Charge transfer with four strictly correlated electrons on 8 sites of a square lattice

A finite lattice model has four electrons, at most one per site. The sites are A (1,0), B (2,0), C (0,1), D (1,1), E (2,1), F (0,2), G (1,2), H (2,2):

    A B
  C D E
  F G H

The Coulomb pair energy 36/r is rounded to w = 36, 25, 18, 16, 13 at squared distances r² = 1, 2, 4, 5, 8. For 0 ≤ x ≤ 0.8 the mean occupations are ρ = A 0.5, B 0.1 + x, C 0.4, D 1 − x, E 0.8 − x, F 0.1 + x, G 0.7, H 0.4. A plan is a mixture of configurations (lists of occupied sites) with these means, and V(x) is the least mean repulsion of any plan.

The pair energies are
   B  C  D  E  F  G  H
A 36 25 36 25 16 18 16
B    16 25 36 13 16 18
C       36 18 36 25 16
D          36 25 36 25
E             16 25 36
F                36 18
G                   36

Lower bounds. For a potential u on the sites, let c be the least of repulsion minus summed u over the 70 configurations. Averaging over a plan gives V(x) ≥ c + Σ u_i ρ_i(x), a line of slope u_B + u_F − u_D − u_E. Each u below is optimal at the stated x, and a configuration that attains c is in brackets.
1. At x = 0, u = (12, 0, 12, 52, 32, 1, 32, 23) has c = 136 − 88 = 48 (ACEG) and Σuρ = 120.1 − 83x, so V ≥ 168.1 − 83x.
2. At x = 0.8, u = (9, 0, 16, 23, 0, 15, 25, 0) has c = 136 − 50 = 86 (ABCG) and Σuρ = 52.9 − 8x, so V ≥ 138.9 − 8x.
3. Lines 1 and 2 cross at x ≈ 0.39, where u = (12, 0, 12, 52, 22, 9, 40, 13) has c = 136 − 86 = 50 (ACEG) and Σuρ = 114.5 − 65x, so V ≥ 164.5 − 65x.
4. Lines 2 and 3 cross at x ≈ 0.45, where u = (16, 5, 1, 32, 5, 0, 32, 5) has c = 136 − 54 = 82 (ABCG) and Σuρ = 69.3 − 32x, so V ≥ 151.3 − 32x.
5. Lines 2 and 4 cross at x ≈ 0.52, where u = (9, 0, 16, 25, 1, 16, 28, 1) has c = 135 − 53 = 82 (ABFG) and Σuρ = 58.3 − 10x, so V ≥ 140.3 − 10x.

Upper bounds. At both ends, and wherever the highest line changes, a plan attains it:
x = 0: 0.4 ADEG + 0.2 CDEG + 0.2 CDEH + 0.1 ADGH + 0.1 BDFH costs 0.4·176 + 0.2·176 + 0.2·167 + 0.1·167 + 0.1·124 = 168.1.
Lines 1 and 3, x = 3.6/18 = 0.2: 0.3 BDFH + 0.2 ACEG + 0.2 ADEG + 0.2 CDEG + 0.1 ADGH costs 0.3·124 + 0.2·136 + 0.2·176 + 0.2·176 + 0.1·167 = 151.5.
Lines 3 and 4, x = 13.2/33 = 0.4: 0.4 ACEG + 0.3 BDFH + 0.2 BDFG + 0.1 ADGH costs 0.4·136 + 0.3·124 + 0.2·151 + 0.1·167 = 138.5.
Lines 4 and 5, x = 11/22 = 0.5: 0.3 ACEG + 0.3 BDFH + 0.2 BDFG + 0.1 ABFG + 0.1 ACGH costs 0.3·136 + 0.3·124 + 0.2·151 + 0.1·135 + 0.1·136 = 135.3.
Lines 5 and 2, x = 1.4/2 = 0.7: 0.3 ABFG + 0.3 BDFH + 0.2 BCFG + 0.1 ACEG + 0.1 ACGH costs 0.3·135 + 0.3·124 + 0.2·142 + 0.1·136 + 0.1·136 = 133.3.
x = 0.8: 0.4 ABFG + 0.2 BCFG + 0.2 BDFH + 0.1 ACGH + 0.1 BCFH costs 0.4·135 + 0.2·142 + 0.2·124 + 0.1·136 + 0.1·117 = 132.5.
Mixing neighbouring plans attains it in between, so V is exact throughout. Its greatest sag below its end-to-end chord is 11.8, and relative to that the largest gap was 29% with 2 lines, 14% with 3 and 3.1% with 4.

At a kink two potentials are optimal, so their difference stops a combination of counts n from fluctuating:
x | slope | in every optimal plan
0.2 | −83 → −65 | 4n(FG) − 5n(EH) = −1
0.4 | −65 → −32 | 13n(B) + 12n(A) − n(F) − 3n(C) − 9n(E) − 12n(D) = 0, and also n(AB) = 1
0.5 | −32 → −10 | 20n(F) + 19n(C) − n(B) − 3n(AD) = 16, and also n(AD) = 1
0.7 | −10 → −8 | n(ABC) − n(D) − 2n(G) = 0, and also n(DG) = 1
For any bias b between −65 and −32, V(x) − bx is least at x = 0.4.